Classical Heisenberg spins on the square-kagome lattice, with J₁, J₂, J₃, J₅ and J₆

The infinite square-kagome lattice has sites (−1,−1), (1,−1), (−1,1), (1,1) of type A and (3,0), (0,3) of type B, repeated with periods (6,0) and (0,6), with metric R² = x² + y². Each site has a classical unit vector S in three dimensions, and H = Σ J Sᵢ·Sⱼ, counting each pair once, with couplings labelled by symmetry class.

class | R² | example | pairs per site
1 | 4 | (−1,1) to (1,1), A–A | 2/3
2 | 5 | (1,1) to (3,0), A–B | 4/3
3 | 8 | (−1,−1) to (1,1), A–A | 1/3
5 | 17 | (1,1) to (−3,0), A–B | 4/3
6 | 18 | (3,0) to (0,3), B–B | 2/3

Bound the ground-state energy per site, E₀, for (J₁, J₂, J₃, J₅, J₆) = (−12, 3, −3, 1, 3), (12, −6, −4, 2, 1), (5, −1, 1, −1, 1) and (5, 4, 3, 4, 5).

Upper bounds given as decimals are rounded up. Gaps come from the printed bounds.

The Luttinger–Tisza method relaxes |S| = 1 on every site to ⟨|S|²⟩ = 1 on average. The energy is then a quadratic form in Fourier modes, so E₀ ≥ min λ(k), where λ is the lowest eigenvalue of Λ = ½ Σ J e^(ik·r), summed over the separations r from one sublattice to another. Here k·r = ux + vy, and the sublattices are those of (1,1), (1,−1), (−1,1), (−1,−1), (0,3) and (3,0). The nonzero upper entries are
Λ₁₂ = Λ₃₄ = (1/2)J₁ e^(−2iv)
Λ₁₃ = Λ₂₄ = (1/2)J₁ e^(−2iu)
Λ₁₄ = (1/2)J₃ e^(i(−2u−2v))
Λ₁₅ = (1/2)J₂ e^(i(−u+2v)) + (1/2)J₅ e^(i(−u−4v))
Λ₁₆ = (1/2)J₂ e^(i(2u−v)) + (1/2)J₅ e^(i(−4u−v))
Λ₂₃ = (1/2)J₃ e^(i(−2u+2v))
Λ₂₅ = (1/2)J₂ e^(i(−u−2v)) + (1/2)J₅ e^(i(−u+4v))
Λ₂₆ = (1/2)J₂ e^(i(2u+v)) + (1/2)J₅ e^(i(−4u+v))
Λ₃₅ = (1/2)J₂ e^(i(u+2v)) + (1/2)J₅ e^(i(u−4v))
Λ₃₆ = (1/2)J₂ e^(i(−2u−v)) + (1/2)J₅ e^(i(4u−v))
Λ₄₅ = (1/2)J₂ e^(i(u−2v)) + (1/2)J₅ e^(i(u+4v))
Λ₄₆ = (1/2)J₂ e^(i(−2u+v)) + (1/2)J₅ e^(i(4u+v))
Λ₅₆ = 2J₆ cos 3u cos 3v

Symmetric points of the zone, with some exact eigenvalues, are:
k₁ = (0°, 0°): −2J₆, −J₃/2 (×2), (J₃ − 2J₁)/2, and two more
k₂ = (30°, 0°): −J₃/2, (J₃ − 2J₁)/2, and four more
k₃ = (30°, 30°): (J₃ − 2J₁)/2, (2J₁ + J₃)/2, and four more

For (−12, 3, −3, 1, 3), in terms of each class's mean C = ⟨Sᵢ·Sⱼ⟩, the energy per site is E = −8C₁ + 4C₂ − C₃ + (4/3)C₅ + 2C₆ ≥ −49/3. A squared sum of the spins a, b, c, … of a cluster is never negative, and averaging it over the cluster's symmetry images constrains these means. Brackets give the classes of its pairs.
On the 5-site cluster a (1,−1), b (3,0), c (−1,1), d (1,1), e (0,3) [ad, cd in class 1; ab, bd, ce, de in 2; ac in 3; ae, bc in 5; be in 6], ⟨|a + 3b + c + 2d + 3e|²⟩ = 24 + 8C₁ + 36C₂ + 2C₃ + 12C₅ + 18C₆, so L₁ = 12 + 4C₁ + 18C₂ + C₃ + 6C₅ + 9C₆ ≥ 0. So E + 115/9 = (2/9)L₁ + (80/9)(1 − C₁) + (11/9)(1 − C₃) ≥ 0.
In floating point, λ = −15.0222, −14.5962, −27/2 at the symmetric points. The least found is −15.0222, at k₁. That is weaker than the bound so far. The eigenvector at (0°, 0°) would need |S|² = (1.40, 1.40, 1.40, 1.40, 0.20, 0.20) on the sublattices.
Lyons and Kaplan fix ⟨|S|²⟩ on each type of site, so a shift of Λ’s diagonal that sums to zero costs unit spins nothing. Adding 61/18 on A and −61/9 on B lifts the least λ to −115/9, at k₁ and k₂.
Coplanar spins at azimuth k·r + φ on the site at r (one φ for each sublattice), with k = (0°, 0°), φ = (0°, 0°, 0°, 0°, −131.8°, 131.8°), all at polar angle 90° (as whenever none is given), have C = (1, −0.66653, 1, −0.66653, −0.11147) and E ≤ −12.7777. So −115/9 ≤ E₀ ≤ −12.7777. Relative to the size of the upper bound, the gaps were 28% (bonds) and 0.00061% (squares, at the level of rounding).

For (12, −6, −4, 2, 1), E = 8C₁ − 8C₂ − (4/3)C₃ + (8/3)C₅ + (2/3)C₆ ≥ −62/3.
On the triangle a (1,−1), b (3,0), c (1,1) [ac in 1; ab, bc in 2], L₂ = ⟨|2a − b + 2c|²⟩ = 9 + 8C₁ − 8C₂ ≥ 0.
On the square a (−1,−1), b (1,−1), c (−1,1), d (1,1) [ab, ac, bd, cd in 1; ad, bc in 3], ⟨|a + b + c + d|²⟩ = 4 + 8C₁ + 4C₃, so L₃ = 1 + 2C₁ + C₃ ≥ 0.
On a (−1,−1), b (3,0), c (1,1), d (0,3) [bc, cd in 2; ac in 3; ab, ad in 5; bd in 6], ⟨|2a + b − 2c + d|²⟩ = 10 − 8C₂ − 8C₃ + 8C₅ + 2C₆, so L₄ = 5 − 4C₂ − 4C₃ + 4C₅ + C₆ ≥ 0. So E + 32/3 = (2/3)L₂ + (4/3)L₃ + (2/3)L₄ ≥ 0.
Here λ = −14, −14, −14 at the symmetric points. The least found is −14, at every k sampled. That is weaker than the bound so far.
Adding 10/3 on A and −20/3 on B lifts the least λ to −32/3, at every k sampled.
Coplanar spins with k = (31.5°, 28.5°), φ = (0°, −95.4°, −144.6°, 120°, 60°, −120°) have C = (−0.88620, 0.23540, 0.78536, −0.22647, 0.00616) and E ≤ −10.6197. Noncoplanar spins with k = (30°, 30°), φ = (180°, −30°, 150°, 120°, 105°, −165°) and polar angles (159.3°, 20.7°, 20.7°, 159.3°, 90°, 90°) have C = (−0.87506, 0.24994, 0.75011, −0.24994, 0) and E ≤ −10.6666. So −32/3 ≤ E₀ ≤ −10.6666. The gaps were 94% (bonds) and 0.00063% (squares, at the level of rounding).

For (5, −1, 1, −1, 1), E = (10/3)C₁ − (4/3)C₂ + (1/3)C₃ − (4/3)C₅ + (2/3)C₆ ≥ −7.
On a (3,0), b (−1,1), c (1,1), d (0,3) [bc in 1; ac, bd, cd in 2; ab in 5; ad in 6], ⟨|b + c − a − d|²⟩ = 4 + 2C₁ − 6C₂ − 2C₅ + 2C₆, so L₅ = 2 + C₁ − 3C₂ − C₅ + C₆ ≥ 0.
On a (1,−1), b (−3,0), c (1,1), d (0,3) [ac in 1; cd in 2; ab, ad, bc in 5; bd in 6], ⟨|a − b + c − d|²⟩ = 4 + 2C₁ − 2C₂ − 6C₅ + 2C₆, so L₆ = 2 + C₁ − C₂ − 3C₅ + C₆ ≥ 0. So E + 11/3 = (1/3)L₃ + (1/3)L₅ + (1/3)L₆ + 2(1 + C₁) ≥ 0.
Here λ = −9/2, −9/2, −9/2 at the symmetric points. The least found is −9/2, at every k sampled. That is weaker than the bound so far.
Adding 5/6 on A and −5/3 on B lifts the least λ to −11/3, at every k sampled.
Collinear spins with k = (0°, 0°), φ = (0°, 180°, 180°, 0°, 180°, 0°) have C = (−1, 0, 1, 0, −1) and E = −11/3. So E₀ = −11/3. The gaps were 91% (bonds) and 0 (squares).

For (5, 4, 3, 4, 5), E = (10/3)C₁ + (16/3)C₂ + C₃ + (16/3)C₅ + (10/3)C₆ ≥ −55/3.
On the sites of L₁, ⟨|a + 2b + c + 2d + 2e|²⟩ = 14 + 8C₁ + 24C₂ + 2C₃ + 8C₅ + 8C₆, so L₇ = 7 + 4C₁ + 12C₂ + C₃ + 4C₅ + 4C₆ ≥ 0.
On a (−1,−1), b (1,−1), c (−3,0), d (1,1), e (0,3) [ab, bd in 1; ac, de in 2; ad in 3; ae, bc, be, cd in 5; ce in 6], ⟨|a + 2b + 2c + d + 2e|²⟩ = 14 + 8C₁ + 8C₂ + 2C₃ + 24C₅ + 8C₆, so L₈ = 7 + 4C₁ + 4C₂ + C₃ + 12C₅ + 4C₆ ≥ 0. So E + 17/3 = (1/3)L₃ + (1/3)L₇ + (1/3)L₈ + (2/3)(1 + C₆) ≥ 0.
Here λ = −10, −5.3850, −7/2 at the symmetric points. The least found is −10, at k₁. That is weaker than the bound so far. The eigenvector at (0°, 0°) would need |S|² = (0, 0, 0, 0, 3, 3) on the sublattices.
Adding −13/6 on A and 13/3 on B lifts the least λ to −17/3, at every k sampled.
Collinear spins with k = (0°, 0°), φ = (0°, 180°, 180°, 0°, 0°, 180°) have C = (−1, 0, 1, 0, −1) and E = −17/3. So E₀ = −17/3. The gaps were 224% (bonds) and 0 (squares).